Hydrogen in a hard sphere with an electric field and a magnetic field

In atomic units and without spin, H = ½(p + A)² − 1/r + 6z, with A = 2(−y, x, 0), in the continuum ball r < 1, with ψ = 0 at its wall. Enclose E, the lowest level with L_z = −1. Levels are counted within that sector.

Bounds are rounded outwards (lower ones and floors down, upper ones up). Gaps come from the printed numbers.

Split off U = 6z + 2(x² + y²), which is at least −6 in the ball. The rest, including 2L_z, separates, and local energies bound its first levels:
level | orbital | at least | with U = −6
1 | 2p | 6.22 | 0.22
2 | 3d | 12.96 | 6.96
3 | 4f | 20.89 | 14.89

Try f = r(1 − r)Y(1, −1), where Y(ℓ, m) are normalized spherical harmonics with Condon–Shortley signs.
  zY(1, −1) = r[(√5/5)Y(2, −1)], and ⟨r⟩ = 5/8.
  (x² + y²)Y(1, −1) = r²[(4/5)Y(1, −1) − (2√14/35)Y(3, −1)], and ⟨r²⟩ = 5/12.
With ⟨½p²⟩ = 21/2 and ⟨1/r⟩ = 7/4, E ≤ 10.5 − 1.75 − 2 + 2/3 ≤ 7.42, and the variance is 37.41. Temple's bound E ≥ ⟨H⟩ − variance/(ρ − ⟨H⟩) needs a floor ρ under level 2 but above ⟨H⟩, and 6.96 is too low.

To raise it, replace U by sU − 6(1 − s), so that every level rises with s. A floor ρ for one level then stays valid at larger s. There, each negative root of (H − ρ)v = μ(H − ρ)²v in a basis gives a floor ρ + 1/μ for one of the levels below (Lehmann). With 105 polynomials, and each s chosen beforehand from their Ritz values:
s | floor used | new floors, from level 1 | seconds, given the matrices
1 | 14.89 for level 3 | 6.40, 13.35 | 0.004
With ρ = 13.35 as the floor for level 2, the single function f gives E ≥ 7.417 − 37.41/5.933 ≥ 1.1. Four orthogonal functions, each normalized, do better:
function | row of H | row of H² | coefficient
r(1 − r)Y(1, −1) | 7.417, 3.602, 1.732, 0 | 92.415, 235.954, 41.853, 20.786 | 50
r(1 − r)(r − 5/8)Y(1, −1) | 3.602, 29.083, 0.805, 1.483 | 235.954, 1396.848, 53.349, 127.994 | −9
r²(1 − r)Y(2, −1) | 1.732, 0.805, 15.082, 7.086 | 41.853, 53.349, 371.975, 802.281 | −3
r²(1 − r)(r − 7/10)Y(2, −1) | 0, 1.483, 7.086, 44.873 | 20.786, 127.994, 802.281, 3720.573 | 1
That mixture has ⟨H⟩ ≈ 17291.694/2591 ≈ 6.674, ⟨H²⟩ ≈ 124177.904/2591 ≈ 47.927 and variance 3.38, so 6.16 ≤ E ≤ 6.68.

Lehmann's lower bound is Temple's for the best mixture. Here it and Ritz's upper bound use polynomials in r, x, y and z that vanish at the wall, and Δ ≈ 6.95 is the distance to level 2.
degree | functions | Lehmann from 6.96 | Lehmann from 13.35 | Ritz | gap/Δ | seconds, given the matrices
2 | 1 | no bound | 1.1 | 7.5 | 0.92 | 0.003
3 | 3 | −6 | 6.18 | 6.54 | 0.052 | 0.003
4 | 6 | 5.2 | 6.350 | 6.419 | 0.0099 | 0.003
5 | 10 | 6.29 | 6.4073 | 6.4091 | 2.6e-4 | 0.003
6 | 15 | 6.4010 | 6.40815 | 6.40848 | 4.7e-5 | 0.004
8 | 28 | 6.408440 | 6.4084536 | 6.4084548 | 1.7e-7 | 0.004

The best function has ⟨z⟩ ≈ −0.128 (f has 0) and ⟨x² + y²⟩ ≈ 0.280 (f has 0.333), and its largest weights are 0.9440 on Y(1, −1), 0.0542 on Y(2, −1), 0.0017 on Y(3, −1), 3.2e-5 on Y(4, −1) and 4.3e-7 on Y(5, −1) (uncertified).

Scaling the applied fields:
factor | steps in s | level 2's floor before | after | lower | upper
0.1 | 0 | 14.16 | 14.16 | 8.0250 | 8.0251
0.3 | 1 | 12.56 | 14.40 | 7.6405 | 7.6406
0.7 | 1 | 9.36 | 13.75 | 6.9162 | 6.9163
1 | 1 | 6.96 | 13.35 | 6.4084 | 6.4085
1.3 | 2 | 4.56 | 13.02 | 5.9259 | 5.9260